Bounds on ground-state correlations in the extended Hubbard model on the two-leg ladder at n = 2/3

Spin-½ electrons move on an infinite one-dimensional lattice with sites A and B in each cell. Each cell's bonds, with the far end's cell offset in brackets, are of two types:
  α (legs): A–A(1), B–B(1)
  β (rungs): A–B
Each site has three bonds.

  H = Σ_bonds [−t T_ij + V n_i n_j] + Σ_sites U d_i,

with T_ij = Σ_σ (c†_iσ c_jσ + h.c.), n_i = n_i↑ + n_i↓ and d_i = n_i↑ n_i↓. Here t = 1, V = 1 and U = 4. There are n = 2/3 electrons per site, or 4/3 per cell, and e is the ground-state energy per site. What can be proved about ⟨d(A0)⟩ and ⟨T(A0,A1)⟩ and about other local means, in any ground state averaged over the translations and point symmetries of H? Sites are named by position, so B1 is site B of cell 1.

Bounds and proved ranges are rounded outwards (lower ends down, upper ends up), and a tiny safety margin can shift even round values. Percentages and ratios come from the printed numbers.

Averaging also over spin rotations changes none of the means bounded here. The state's expectation values (moments) have the given density, and obey four more kinds of constraint. Minimizing and maximizing a mean over all symmetric moments that do so is a semidefinite program, whose dual certifies the range.

Positivity: ⟨O†O⟩ ≥ 0 for every O on one bond, and for all linear combinations of the following. Operators are taken from windows: those of radius 0 to 2, counted in bonds, around the sites A0 A1 hold 2, 6 and 10 sites. The largest supplies c_i; b_i. That of radius 1 supplies S_i; {n_i, n_i²}; c_i c_i; c†_i c_j; c_i c_j; ñ_i c_j; S_i c_j; c†_i c_j c_j; S_i S_j; S_i c_l; ñ_i c_l. Here a pair i, j is a bond; l is two bonds from i; ñ_i = n_i − 1; b_iσ = (2n_i,−σ − 1)c_iσ; S is the spin. Adjoints and all spin components are included. Positivity is also imposed for all O on the sites A0 B0 A1 B1. These involve 807 moments and give e ≥ −0.559.

Energy: a ground state lies below every trial state. Uncorrelated sites, filled at random so as to minimize just the on-site terms, have energy 2/3. A Hartree–Fock state in a tripled cell (local spins up to 0.22, hardly any net spin, densities that differ by up to 0.10 on equivalent sites) gives e ≤ −0.354. Matrix-product states of bond dimension 16, 40 and 100 give e ≤ −0.408, −0.435 and −0.446. So the moments' energy is held below −0.446.

Stationarity: ⟨[H, O]⟩ = 0 for every number-conserving O. A search among O of low degree gave eleven independent equations with no new moments, raising the bound to −0.558.

Stability: the state is a ground state of H − μN for some chemical potential μ, so ⟨O†[H − μN, O]⟩ ≥ 0. This is imposed for linear combinations of one-site operators from the window of radius 1. Since μ is unknown, they have to conserve N. For Hermitian O it is the sum rule ⟨[O, [H, O]]⟩ ≥ 0, and with X_ij = Σ_σ (c†_iσ c_jσ + h.c.) n_i,−σ:
  O = d(A0) gives ⟨X(A0,B0)⟩ + 2⟨X(A0,A1)⟩ ≥ 0;
  O = n(A0) gives ⟨T(A0,B0)⟩ + 2⟨T(A0,A1)⟩ ≥ 0.

The table has the proved ranges as constraints are added, and then as some are weakened again.
constraints | ⟨d(A0)⟩ | ⟨T(A0,A1)⟩ | seconds
single bonds and energy | 0.000 to 0.255 | 0.352 to 1.334 | <0.1
positivity and energy | 0.010 to 0.117 | 0.524 to 1.107 | 6
+ stationarity | 0.024 to 0.099 | 0.530 to 1.084 | 6
+ stability | 0.024 to 0.099 | 0.530 to 1.084 | 6
all four, with the mean-field ceiling −0.354 | 0.013 to 0.121 | 0.413 to 1.102 | 6
no energy ceiling | 0.000 to 0.334 | −0.001 to 1.103 | 5
no energy ceiling and no stability | 0.000 to 0.334 | −1.088 to 1.103 | 6
For ⟨d(A0)⟩, stationarity narrows the range by 30%. With no ceiling it is 4.5 times as wide. For ⟨T(A0,A1)⟩, stationarity narrows the range by 5.0%. With no ceiling it is 2.0 times as wide, and there stability cuts 50% of the range.

With all constraints, and P_ij = c†_i↑ c†_i↓ c_j↓ c_j↑ + h.c., the proved ranges are these, beside uncertified values.
mean | bonds apart | proved range | best trial state | mean field
⟨d(A0)⟩ | 0 | 0.024 to 0.099 | 0.058 | 0.083
⟨T(A0,A1)⟩ | 1 | 0.530 to 1.084 | 0.825 | 0.851
⟨T(A0,B0)⟩ | 1 | 0.172 to 1.215 | 0.725 | 0.718
⟨T(A0,A2)⟩ | 2 | −0.366 to 0.635 | 0.154 | 0.167
⟨T(A0,B1)⟩ | 2 | 0.033 to 0.555 | 0.317 | 0.322
⟨S(A0)·S(B0)⟩ | 1 | −0.269 to 0.067 | −0.076 | −0.077
⟨S(A0)·S(A1)⟩ | 1 | −0.200 to 0.031 | −0.095 | −0.077
⟨S(A0)·S(A2)⟩ | 2 | −0.276 to 0.114 | −0.007 | −0.017
⟨S(A0)·S(B1)⟩ | 2 | −0.181 to 0.079 | −0.013 | 0.005
⟨S(A0)·S(A3)⟩ | 3 | −0.398 to 0.250 | 0.010 | 0.028
⟨n(A0) n(A1)⟩ | 1 | 0.222 to 0.409 | 0.336 | 0.332
⟨n(A0) n(B0)⟩ | 1 | 0.214 to 0.483 | 0.348 | 0.382
⟨n(A0) n(A2)⟩ | 2 | 0.291 to 0.617 | 0.454 | 0.439
⟨n(A0) n(B1)⟩ | 2 | 0.351 to 0.590 | 0.458 | 0.428
⟨P(A0,B0)⟩ | 1 | −0.074 to 0.137 | 0.039 | 0.065
⟨P(A0,A1)⟩ | 1 | −0.033 to 0.136 | 0.046 | 0.070

The sign of the spin correlation is left open for ⟨S(A0)·S(B0)⟩, ⟨S(A0)·S(A1)⟩, ⟨S(A0)·S(A2)⟩, ⟨S(A0)·S(B1)⟩ and ⟨S(A0)·S(A3)⟩. The ranges exclude none of the mean-field values. The energy itself is known to 10% of the 1.113 gained over the uncorrelated sites: −0.558 ≤ e ≤ −0.446.